A lower bound worked in full for singlet InH₂⁻ with In–H1 at 2.8 Å, (4e, 4o)

The model geometry, chosen for the singlet, is C2v, with these bond lengths in Å: each In–H 1.90. Angle: H1–In–H2 92°. From there In–H1 is set to 2.8 Å, the pieces moving rigidly. H is the Coulomb Hamiltonian of 4 electrons in the 4 natural orbitals of a ¹A′ CASSCF/def2-SVP (core potential on In) solution, with 10 inner orbitals (7 a′, 3 a″) kept full.

Orbitals (Cs labels; main atomic weights):
1 (a′): σ(In–H1); In 5s 70%, In 5p 15%
2 (a′): σ(In–H1); H1 1s 56%, In 5p 35%
3 (a′): σ*(In–H1); In 5p 58%, H1 1s 32%
4 (a″): In 5pπ

With E_pq = Σ_σ a†_pσ a_qσ, and leaving out the constant energy of the nuclei and inner orbitals, H = Σ h_pq E_pq + ½ Σ (pq|rs)(E_pq E_rs − δ_qr E_ps). The integrals below, rounded to whole millihartrees (mEh), define this finite model, whose lower bounds say nothing about the continuum. Those not related to them by permutation symmetry are zero.
h₁₁ = −888, h₂₂ = −832, h₃₃ = −622, h₄₄ = −630, h₁₂ = −49, h₁₃ = 18, h₂₃ = −94
(11|11) = 300, (22|22) = 334, (33|33) = 354, (44|44) = 340, (11|22) = 243, (11|33) = 253, (11|44) = 298, (22|33) = 331, (22|44) = 207, (33|44) = 216
(12|12) = 67, (13|13) = 37, (14|14) = 66, (23|23) = 106, (24|24) = 16, (34|34) = 9
(11|12) = −20, (11|13) = −15, (11|23) = −2, (12|13) = 4, (12|22) = 63, (12|23) = 65, (12|33) = 64, (12|44) = −51, (13|22) = 28, (13|23) = 32, (13|33) = 19, (13|44) = −13, (14|24) = −29, (14|34) = −3, (22|23) = 98, (23|33) = 101, (23|44) = −31, (24|34) = −5

Enclose its lowest singlet energy E by a trial state and a certificate short enough to check.

Energy bounds are rounded outwards (lower ones down, upper ones up), and floors on eigenvalues and the certificate's constant are rounded down. Gaps come from the printed energies.

The determinant Φ with occupations |2200⟩ has E₀ = 2h₁₁ + 2h₂₂ + (11|11) + (22|22) + 4(11|22) − 2(12|12) = −1968. These orthogonal functions have its spin:
E₃₂²Φ/2, with coupling to Φ (23|23) = 106, lies −2h₂₂ + 2h₃₃ − (22|22) + (33|33) − 4(11|22) + 4(11|33) + 2(12|12) − 2(13|13) = 540 above it
E₄₁²Φ/2, with coupling to Φ (14|14) = 66, lies −2h₁₁ + 2h₄₄ − (11|11) + (44|44) − 4(11|22) + 4(22|44) + 2(12|12) − 2(24|24) = 514 above it
E₄₁E₄₂Φ, with squared norm 2 and coupling to Φ 2(14|24) = −58
E₃₁E₃₂Φ, with squared norm 2 and coupling to Φ 2(13|23) = 64
E₃₁²Φ/2, with coupling to Φ (13|13) = 37
On Φ and these, H − E₀ has the lower triangle [0; 106, 540; 66, 0, 514; −58, 0, 118, 1132; 64, −54, 0, 18, 1386; 37, 67, 9, 0, −220, 860]. The coefficients 1, −0.18, −0.13, 0.06, −0.06, −0.04 give E ≤ −1968 − 39.431/1.0653 ≤ −2005.01. Full CI, which is numerically exact, gives E ≤ −2007.089, so the correlation energy E₀ − E is 39.089 mEh.

On 4 electrons, H is a sum over pairs of K = (h + h′)/3 + v, where h and h′ act on the pair's two electrons and v is their repulsion. A singlet has on average 3 singlet and 3 triplet pairs. Each costs at least K's lowest eigenvalue for its spin (the D condition). The normalized pair 11 has 2×(−888)/3 + 300 = −292.0, and 12 has (−888 − 832)/3 + 243 ± 67. Here are K's blocks, as rounded lower triangles, each with a floor on its eigenvalues that was proved by exact elimination.
Singlet 11, 12, 13, 22, 23, 33, 44: [−292.0; −51.4, −263.3; −12.7, −29.3, −213.3; 67.0, 66.0, 91.9, −220.7; 5.7, 99.0, 79.7, 94.3, −47.7; 37.0, 45.3, 35.4, 106.0, 98.5, −60.7; 66.0, −41.0, −4.2, 16.0, −7.1, 9.0, −80.0] ≥ −415.7
Singlet 14, 24, 34: [−142.0; −96.3, −264.3; −10.0, −67.3, −192.3] ≥ −344.5
Triplet 12, 13, 23: [−397.3; −37.3, −287.3; 31.0, 15.7, −259.7] ≥ −416.4
Triplet 14, 24, 34: [−274.0; −38.3, −296.3; −4.0, −57.3, −210.3] ≥ −344.0
So E ≥ −3×415.7 − 3×416.4 = −2496.3, a gap of 1252% of the correlation energy.

Holes give the Q condition. The full shell has the Fock elements F₁₁ = −888 + 300 + 2×243 − 67 + 2×253 − 37 + 2×298 − 66 = 830, F₂₂ = −832 + 334 + 2×243 − 67 + 2×331 − 106 + 2×207 − 16 = 875, F₃₃ = −622 + 354 + 2×253 − 37 + 2×331 − 106 + 2×216 − 9 = 1180, F₄₄ = −630 + 340 + 2×298 − 66 + 2×207 − 16 + 2×216 − 9 = 1061, F₁₂ = 17, F₁₃ = −10 and F₂₃ = 40, and the energy tr(h + F) = 974. Its 4 holes have −F for h and the same repulsion, and form 3 singlet and 3 triplet pairs.
Singlet 11, 12, 13, 22, 23, 33, 44: [−253.3; −36.3, −258.3; −16.5, −11.3, −380.0; 67.0, 81.1, 91.9, −249.3; 5.7, 96.3, 90.3, 119.7, −248.0; 37.0, 45.3, 31.6, 106.0, 124.0, −432.7; 66.0, −41.0, −4.2, 16.0, −7.1, 9.0, −367.3] ≥ −511.8
Singlet 14, 24, 34: [−266.3; −85.7, −422.3; −12.7, −49.3, −522.0] ≥ −550.3
Triplet 12, 13, 23: [−392.3; −19.3, −454.0; 33.7, 26.3, −460.0] ≥ −497.4
Triplet 14, 24, 34: [−398.3; −27.7, −454.3; −6.7, −39.3, −540.0] ≥ −557.1
So E ≥ 974 − 3×550.3 − 3×557.1 = −2348.2, a gap of 873%.

Subtracting squares first does better. Let γ_pq = ⟨E_pq⟩ and Γ_pq,rs = Σ_στ ⟨a†_pσ a†_qτ a_sτ a_rσ⟩ = Γ_qp,sr = Γ_rs,pq in a real state, so that ⟨H⟩ = Σ h_pq γ_pq + ½ Σ (pr|qs) Γ_pq,rs. ‖B‖² is ⟨B†B⟩ summed over any spin components, P†_pq = a†_p↑a†_q↓ + a†_q↑a†_p↓ (one term if p = q), and σ_pq = a†_p σ a_q with Pauli's matrices.
s₁ = ‖P†₂₂ + 0.58P†₂₃ + 0.54P†₁₂ + 0.27P†₃₃‖² = 2.3289 − 0.2916γ₁₁ − 1.628γ₂₂ − 0.4093γ₃₃ − 1.08γ₁₂ − 0.6264γ₁₃ − 1.4732γ₂₃ + 0.2916Γ₁₂,₁₂ + 0.2916Γ₁₂,₂₁ + 0.5Γ₂₂,₂₂ + 0.3364Γ₂₃,₂₃ + 0.3364Γ₂₃,₃₂ + 0.03645Γ₃₃,₃₃ + 1.08Γ₁₂,₂₂ + 0.6264Γ₁₂,₂₃ + 0.6264Γ₁₂,₃₂ + 0.2916Γ₁₂,₃₃ + 1.16Γ₂₂,₂₃ + 0.27Γ₂₂,₃₃ + 0.3132Γ₂₃,₃₃
s₂ = ‖P†₂₂ + 0.56P†₁₃ + 0.5P†₁₁ + 0.24P†₃₃‖² = 1.9348 − 0.5636γ₁₁ − γ₂₂ − 0.3712γ₃₃ − 0.8288γ₁₃ + 0.125Γ₁₁,₁₁ + 0.3136Γ₁₃,₁₃ + 0.3136Γ₁₃,₃₁ + 0.5Γ₂₂,₂₂ + 0.0288Γ₃₃,₃₃ + 0.56Γ₁₁,₁₃ + 0.5Γ₁₁,₂₂ + 0.12Γ₁₁,₃₃ + 1.12Γ₁₃,₂₂ + 0.2688Γ₁₃,₃₃ + 0.24Γ₂₂,₃₃
s₃ = ‖P†₁₂ − 0.98P†₁₁ − 0.36P†₄₄‖² = 3.09 − 1.9604γ₁₁ − γ₂₂ − 0.1296γ₄₄ + 1.96γ₁₂ + 0.4802Γ₁₁,₁₁ + Γ₁₂,₁₂ + Γ₁₂,₂₁ + 0.0648Γ₄₄,₄₄ − 1.96Γ₁₁,₁₂ + 0.3528Γ₁₁,₄₄ − 0.72Γ₁₂,₄₄
s₄ = ‖σ₁₁ − 0.7σ₁₂ + 0.53σ₂₃ − 0.12σ₃₂‖² = 3γ₁₁ + 1.5132γ₂₂ + 0.8427γ₃₃ − 4.2γ₁₂ − 3Γ₁₁,₁₁ − 0.98Γ₁₂,₁₂ − 0.49Γ₁₂,₂₁ − 0.5906Γ₂₃,₂₃ − 0.2953Γ₂₃,₃₂ + 4.2Γ₁₁,₁₂ − 0.82Γ₁₂,₁₃ − 0.168Γ₁₂,₂₃ − 1.64Γ₁₂,₃₁ − 0.336Γ₁₂,₃₂ + 2.226Γ₁₃,₂₂ + 0.3816Γ₂₂,₃₃
s₅ = ‖P†₁₁ + 0.39P†₂₂ + 0.19P†₄₄ + 0.16P†₃₃‖² = 1.2138 − γ₁₁ − 0.1521γ₂₂ − 0.0256γ₃₃ − 0.0361γ₄₄ + 0.5Γ₁₁,₁₁ + 0.07605Γ₂₂,₂₂ + 0.0128Γ₃₃,₃₃ + 0.01805Γ₄₄,₄₄ + 0.39Γ₁₁,₂₂ + 0.16Γ₁₁,₃₃ + 0.19Γ₁₁,₄₄ + 0.0624Γ₂₂,₃₃ + 0.0741Γ₂₂,₄₄ + 0.0304Γ₃₃,₄₄
s₆ = ‖P†₂₃ + 0.7P†₁₃ + 0.41P†₁₂ + 0.27P†₂₂‖² = 3.3891 − 0.6581γ₁₁ − 1.241γ₂₂ − 1.49γ₃₃ − 1.6214γ₁₂ − 0.82γ₁₃ − 1.114γ₂₃ + 0.1681Γ₁₂,₁₂ + 0.1681Γ₁₂,₂₁ + 0.49Γ₁₃,₁₃ + 0.49Γ₁₃,₃₁ + 0.03645Γ₂₂,₂₂ + Γ₂₃,₂₃ + Γ₂₃,₃₂ + 0.574Γ₁₂,₁₃ + 0.2214Γ₁₂,₂₂ + 0.82Γ₁₂,₂₃ + 0.574Γ₁₂,₃₁ + 0.82Γ₁₂,₃₂ + 0.378Γ₁₃,₂₂ + 1.4Γ₁₃,₂₃ + 1.4Γ₁₃,₃₂ + 0.54Γ₂₂,₂₃
s₇ = ‖E₁₄ − 0.35E₂₄ + 0.2E₄₁ − 0.11E₄₂‖² = 0.04γ₁₁ + 0.0121γ₂₂ + 1.1225γ₄₄ − 0.044γ₁₂ + 1.04Γ₁₄,₄₁ + 0.1346Γ₂₄,₄₂ + 0.4Γ₁₁,₄₄ − 0.36Γ₁₂,₄₄ − 0.744Γ₁₄,₄₂ + 0.077Γ₂₂,₄₄
s₈ = ‖σ₂₃ − 0.67σ₁₁ − 0.19σ₃₂ − 0.16σ₁₂‖² = 1.3467γ₁₁ + 0.1851γ₂₂ + 3γ₃₃ + 0.6432γ₁₂ − 1.3467Γ₁₁,₁₁ − 0.0512Γ₁₂,₁₂ − 0.0256Γ₁₂,₂₁ − 2.0722Γ₂₃,₂₃ − 1.0361Γ₂₃,₃₂ − 0.6432Γ₁₁,₁₂ + 1.0854Γ₁₂,₁₃ − 0.0608Γ₁₂,₂₃ + 2.1708Γ₁₂,₃₁ − 0.1216Γ₁₂,₃₂ + 0.96Γ₁₃,₂₂ + 1.14Γ₂₂,₃₃

In ⟨H⟩ − 144.1s₁ − 63s₂ − 25.5s₃ − 12.7s₄ − 81s₅ − 38s₆ − 69s₇ − s₈, these coefficients change:
constant: −2.3289×144.1 − 1.9348×63 − 3.09×25.5 − 1.2138×81 − 3.3891×38 ≥ −763.39
γ₁₁: −888 + 0.2916×144.1 + 0.5636×63 + 1.9604×25.5 − 3×12.7 + 81 + 0.6581×38 − 0.04×69 − 1.3467×1 ≈ −696.68
γ₂₂: −832 + 1.628×144.1 + 63 + 25.5 − 1.5132×12.7 + 0.1521×81 + 1.241×38 − 0.0121×69 − 0.1851×1 ≈ −469.66
γ₃₃: −622 + 0.4093×144.1 + 0.3712×63 − 0.8427×12.7 + 0.0256×81 + 1.49×38 − 3×1 ≈ −494.64
γ₄₄: −630 + 0.1296×25.5 + 0.0361×81 − 1.1225×69 ≈ −701.22
γ₁₂: −98 + 1.08×144.1 − 1.96×25.5 + 4.2×12.7 + 1.6214×38 + 0.044×69 − 0.6432×1 ≈ 124.99
γ₁₃: 36 + 0.6264×144.1 + 0.8288×63 + 0.82×38 ≈ 209.64
γ₂₃: −188 + 1.4732×144.1 + 1.114×38 ≈ 66.62
Γ₁₁,₁₁: 150 − 0.125×63 − 0.4802×25.5 + 3×12.7 − 0.5×81 + 1.3467×1 ≈ 128.83
Γ₁₂,₁₂: 243 − 0.2916×144.1 − 25.5 + 0.98×12.7 − 0.1681×38 + 0.0512×1 ≈ 181.59
Γ₁₂,₂₁: 67 − 0.2916×144.1 − 25.5 + 0.49×12.7 − 0.1681×38 + 0.0256×1 ≈ −0.66
Γ₁₃,₁₃: 253 − 0.3136×63 − 0.49×38 ≈ 214.62
Γ₁₃,₃₁: 37 − 0.3136×63 − 0.49×38 ≈ −1.38
Γ₁₄,₄₁: 66 − 1.04×69 = −5.76
Γ₂₂,₂₂: 167 − 0.5×144.1 − 0.5×63 − 0.07605×81 − 0.03645×38 ≈ 55.9
Γ₂₃,₂₃: 331 − 0.3364×144.1 + 0.5906×12.7 − 38 + 2.0722×1 ≈ 254.1
Γ₂₃,₃₂: 106 − 0.3364×144.1 + 0.2953×12.7 − 38 + 1.0361×1 ≈ 24.31
Γ₂₄,₄₂: 16 − 0.1346×69 ≈ 6.71
Γ₃₃,₃₃: 177 − 0.03645×144.1 − 0.0288×63 − 0.0128×81 ≈ 168.9
Γ₄₄,₄₄: 170 − 0.0648×25.5 − 0.01805×81 ≈ 166.89
Γ₁₁,₁₂: −40 + 1.96×25.5 − 4.2×12.7 + 0.6432×1 ≈ −42.72
Γ₁₁,₁₃: −30 − 0.56×63 = −65.28
Γ₁₁,₂₂: 67 − 0.5×63 − 0.39×81 = 3.91
Γ₁₁,₃₃: 37 − 0.12×63 − 0.16×81 = 16.48
Γ₁₁,₄₄: 66 − 0.3528×25.5 − 0.19×81 − 0.4×69 ≈ 14.01
Γ₁₂,₁₃: −4 + 0.82×12.7 − 0.574×38 − 1.0854×1 ≈ −16.48
Γ₁₂,₂₂: 126 − 1.08×144.1 − 0.2214×38 ≈ −38.04
Γ₁₂,₂₃: 130 − 0.6264×144.1 + 0.168×12.7 − 0.82×38 + 0.0608×1 ≈ 10.77
Γ₁₂,₃₁: 8 + 1.64×12.7 − 0.574×38 − 2.1708×1 ≈ 4.85
Γ₁₂,₃₂: 56 − 0.6264×144.1 + 0.336×12.7 − 0.82×38 + 0.1216×1 ≈ −61.04
Γ₁₂,₃₃: 64 − 0.2916×144.1 ≈ 21.98
Γ₁₂,₄₄: −58 + 0.72×25.5 + 0.36×69 = −14.8
Γ₁₃,₂₂: 130 − 1.12×63 − 2.226×12.7 − 0.378×38 − 0.96×1 ≈ 15.85
Γ₁₃,₂₃: 128 − 1.4×38 = 74.8
Γ₁₃,₃₂: 64 − 1.4×38 = 10.8
Γ₁₃,₃₃: 38 − 0.2688×63 ≈ 21.07
Γ₁₄,₄₂: −58 + 0.744×69 ≈ −6.66
Γ₂₂,₂₃: 196 − 1.16×144.1 − 0.54×38 ≈ 8.32
Γ₂₂,₃₃: 106 − 0.27×144.1 − 0.24×63 − 0.3816×12.7 − 0.0624×81 − 1.14×1 ≈ 40.93
Γ₂₂,₄₄: 16 − 0.0741×81 − 0.077×69 ≈ 4.68
Γ₂₃,₃₃: 202 − 0.3132×144.1 ≈ 156.87
Γ₃₃,₄₄: 9 − 0.0304×81 ≈ 6.54
Sharing each, unrounded, among its equal moments gives new integrals, and a new K.
Singlet 11, 12, 13, 22, 23, 33, 44: [−206.80; −0.74, −207.85; 3.25, 5.28, −183.86; 3.91, 2.56, 11.20, −201.30; 5.66, 9.81, 63.63, 21.59, −43.03; 16.48, 15.54, 64.31, 40.93, 126.62, 8.03; 14.01, −10.47, −4.24, 4.68, −7.07, 6.54, −133.71] ≥ −210.56
Singlet 14, 24, 34: [−173.73; −33.50, −176.58; 18.94, −24.90, −173.62] ≥ −209.76
Triplet 12, 13, 23: [−206.53; 0.44, −181.11; 0.96, 52.83, −91.65] ≥ −206.55
Triplet 14, 24, 34: [−162.21; −26.84, −190.01; 24.94, −14.90, −191.62] ≥ −206.40
So E ≥ −763.39 − 3×210.56 − 3×206.55 = −2014.72, a gap of 20%, and with the short trial state −2014.72 ≤ E ≤ −2005.01.

What each square buys, with the weights optimized afresh each time:
square | E ≥ with those up to it | E ≥ with all but it
s₁ | −2261 | −2220
s₂ | −2137.5 | −2061.5
s₃ | −2113.9 | −2073.2
s₄ | −2085.0 | −2080.6
s₅ | −2066.9 | −2069.4
s₆ | −2037.0 | −2051.6
s₇ | −2017.2 | −2033.1
s₈ | −2014.3 | −2017.2

A semidefinite program over all squares of aa, a†a† and a†a (DQG) certifies −2007.429 (a gap of 0.87%, in 0.05 s). Adding T1 and T2′, the sums of two squares of cubic operators whose three-electron terms cancel, gives −2007.090 (exact but for rounding).